Casimir bounds for Fe₈ as an 8-site fragment of the triangular lattice

All 8 sites are Fe³⁺ (s = 5/2). H = Σ J Sᵢ·Sⱼ over 10 bonds (model values, cm⁻¹):
J = 20 on 1–2, 1–3, 2–3, 3–5, 3–6, 4–5, 5–6, 5–8, 6–7, 6–8
Bound E₀, the lowest of its 1,679,616 energies, by splitting H into solvable pieces.

Bounds are rounded outwards (lower ones down, upper ones up). Gaps, the slack and its shares come from the printed numbers.

If H is a sum of pieces, E₀ is at least the sum of their lowest eigenvalues. S(A) sums the spins on the sites A, so S(A)² = Σ s(s+1) + 2Σ Sᵢ·Sⱼ. Two such spins of sizes a and b, coupled to c (written a ⊗ b → c), have S(A)·S(B) = [c(c+1) − a(a+1) − b(b+1)]/2. Images are under the 4 symmetries generated by (1 2) and (4 7)(5 6).

Minimizing each bond, E₀ ≥ −10×20×(5/2)×(5/2 + 1) = −1750. That would need S₃·S(1,2,5,6) = −4×8.75 = −35, below its minimum −27.5.

A star is a site with some of its neighbours. A linear program shares the couplings among stars:
  10 S₃·S(1,2,5,6) ≥ −10×(5/2)×(10 + 1) = −275
  10 S₅·S(3,4,6,8) ≥ −10×(5/2)×(10 + 1) = −275; likewise S₆·S(3,5,7,8)
  10 S₁·S(2,3) ≥ −10×(5/2)×(5 + 1) = −150; likewise S₂·S(1,3)
  10 S₅·S(4,8) ≥ −10×(5/2)×(5 + 1) = −150; likewise S₆·S(7,8)
Pairs in several pieces get their full J: 2×10 = 20 on 1–2, 1–3, 3–5, 4–5, 5–6, 5–8 (and pairs equivalent by symmetry). So E₀ ≥ −275 − 2×275 − 2×150 − 2×150 = −1425. No weights do better: ⟨Sᵢ·Sⱼ⟩ = −7.5 on 1–2, 1–3, 2–3; −6.25 on 3–5, 3–6, 5–6, 5–8, 6–8; −8.75 on 4–5, 6–7 obeys all such inequalities at this energy. But it makes S(1,2,3)² = 26.25 + 2×(−3×7.5) = −18.75, below its minimum 0.75.

Adding triangles:
  10 S(1,2,3)² ≥ 10×(1/2)×(3/2) = 7.5
  20 S₅·S(3,4) ≥ −20×(5/2)×(5 + 1) = −300; likewise S₆·S(3,7)
  10 S(5,6,8)² ≥ 10×(1/2)×(3/2) = 7.5
Subtract the squares' s(s+1) terms, 60×8.75 = 525. So E₀ ≥ 7.5 − 2×300 + 7.5 − 525 = −1110. Bicliques such as S(3,8)·S(5,6) gain nothing.

S(A)², S(B)² and S(A)·S(B) commute, so mixed pieces are solvable too, bonded or not:
  3 S₃·S(1,2,5,6) + 0.5 S(1,2,5,6)² is least at 5/2 ⊗ 7 → 9/2: 3×(−20) + 0.5×56 = −32
  12 S₅·S(3,4,6,8) + 2.5 S(3,4,6,8)² is least at 5/2 ⊗ 6 → 7/2: 12×(−17.5) + 2.5×42 = −105 [2 images]
  −S(1,2)·S(5,6) + S(1,2)² is least at 2 ⊗ 5 → 7: −10 + 6 = −4
  −5 S(3,8)·S(4,7) − 5 S(3,8)² + 2.5 S(4,7)² is least at 5 ⊗ 5 → 10: −5×25 − 5×30 + 2.5×30 = −200
  −5 S(4,5)·S(6,7) + 2.5 S(4,5)² + 2.5 S(6,7)² is least at 0 ⊗ 0 → 0: −5×0 + 2.5×0 + 2.5×0 = 0
  8.5 S(1,2,3)² ≥ 8.5×(1/2)×(3/2) = 6.375
  3 S₅·S(4,8) ≥ −3×(5/2)×(5 + 1) = −45; likewise S₆·S(7,8)
Pairs in several pieces get their full J: 17 + 2 + 1 = 20 on 1–2; 17 + 3 = 20 on 1–3; 1 − 1 = 0 on 1–5; 5 − 5 = 0 on 3–4, 4–6, 4–7, 4–8; 12 + 5 + 3 = 20 on 3–5, 4–5, 5–8; 2×5 − 10 = 0 on 3–8; 2×12 + 1 − 5 = 20 on 5–6 (and pairs equivalent by symmetry). Subtract the squares' s(s+1) terms, 54.5×8.75 = 476.875. So E₀ ≥ −32 − 2×105 − 4 − 200 + 6.375 − 2×45 − 476.875 = −1006.5.

Any state's mean energy bounds E₀ from above. A collinear state with 2, 5, 6 down frustrates 1–3, 5–6 and gives −8×125 + 2×125 = −750. In a coupled state Sᵢ acts as gᵢS(A) (projection theorem), with g = 1 at first. Joining A to B adds the energy K times the product S(A)·S(B), where K = Σ J gᵢgⱼ over the bonds between them:
  Align S(3,4,8) to 15/2: g = 1/3.
  S₁ with S₂, 5/2 ⊗ 5/2 → 2: product (6 − 8.75 − 8.75)/2 = −5.75, K = 20, energy −115; g scales by 1/2 and 1/2.
  S(3,4,8) with S₅, 15/2 ⊗ 5/2 → 5: product (30 − 63.75 − 8.75)/2 = −21.25, K = 3×20×(1/3) = 20, energy −425; g scales by (63.75 − 21.25)/30 = 17/12 and −5/12.
  S(1,2) with S(3,4,5,8), 2 ⊗ 5 → 3: product (12 − 6 − 30)/2 = −12, K = 2×20×(17/36)×(1/2) = 85/9, energy −340/3; g scales by (6 − 12)/12 = −1/2 and 3/2.
  S(1…5,8) with S₇, 3 ⊗ 5/2 → 11/2: product (35.75 − 12 − 8.75)/2 = 7.5, K = 0, energy 0; g scales by (12 + 7.5)/35.75 = 6/11 and 5/11.
  S(1…5,7,8) with S₆, 11/2 ⊗ 5/2 → 3: product (12 − 35.75 − 8.75)/2 = −16.25, K = 2×20×(17/44) + 20×(−15/44) + 20×(5/11) = 195/11, energy −12675/44.
So E₀ ≤ −115 − 425 − 340/3 − 12675/44 < −941.40, with S = 3.

method | certified E₀ | relative gap to −966.48
10 bonds | ≥ −1750.00 | 81%
+ 36 stars | ≥ −1425.00 | 47%
+ 3 triangles | ≥ −1110.00 | 15%
+ 1 biclique | ≥ −1110.00 | 15%
9 pieces as above | ≥ −1006.50 | 4.1%
best mixed pieces found (0.2 s) | ≥ −1001.86 | 3.7%
SDP, ⟨O†O⟩ ≥ 0 for O linear in the spins (14 moments, <0.1 s) | ≥ −1137.51 | 18%
SDP, O quadratic (168 moments, 0.1 s) | ≥ −971.24 | 0.49%
collinear | ≤ −750.00 | 22%
coupled | ≤ −941.40 | 2.6%
matrix-product state (80 multiplets kept, S = 3, 3 s) | ≤ −966.48 | 0

Uncertified ⟨Sᵢ·Sⱼ⟩, averaged over images, in the matrix-product state (coupled state in brackets): −5.75 (−5.75) on 1–2, −3.07 (−2.83) on 1–3, −6.19 (−6.68) on 3–5, −7.64 (−7.23) on 4–5, 4.24 (5.54) on 5–6, −6.51 (−6.68) on 5–8. The last split's slack, −966.48 + 1006.5 = 40.02, divides among its pieces by how far their means in that state (from unrounded correlations) exceed their minima:
piece | mean | minimum | share with images
8.5 S(1,2,3)² | 21.1 | 6.375 | 37%
−5 S(4,5)·S(6,7) + 2.5 S(4,5)² + 2.5 S(6,7)² | 7.7 | 0 | 19%
12 S₅·S(3,4,6,8) + 2.5 S(3,4,6,8)² | −102.3 | −105 | 13%
3 S₅·S(4,8) | −42.5 | −45 | 12%
−5 S(3,8)·S(4,7) − 5 S(3,8)² + 2.5 S(4,7)² | −195.3 | −200 | 12%
3 S₃·S(1,2,5,6) + 0.5 S(1,2,5,6)² | −30.6 | −32 | 3%
−S(1,2)·S(5,6) + S(1,2)² | −3.0 | −4 | 2%
Rounding makes the shares total 98%.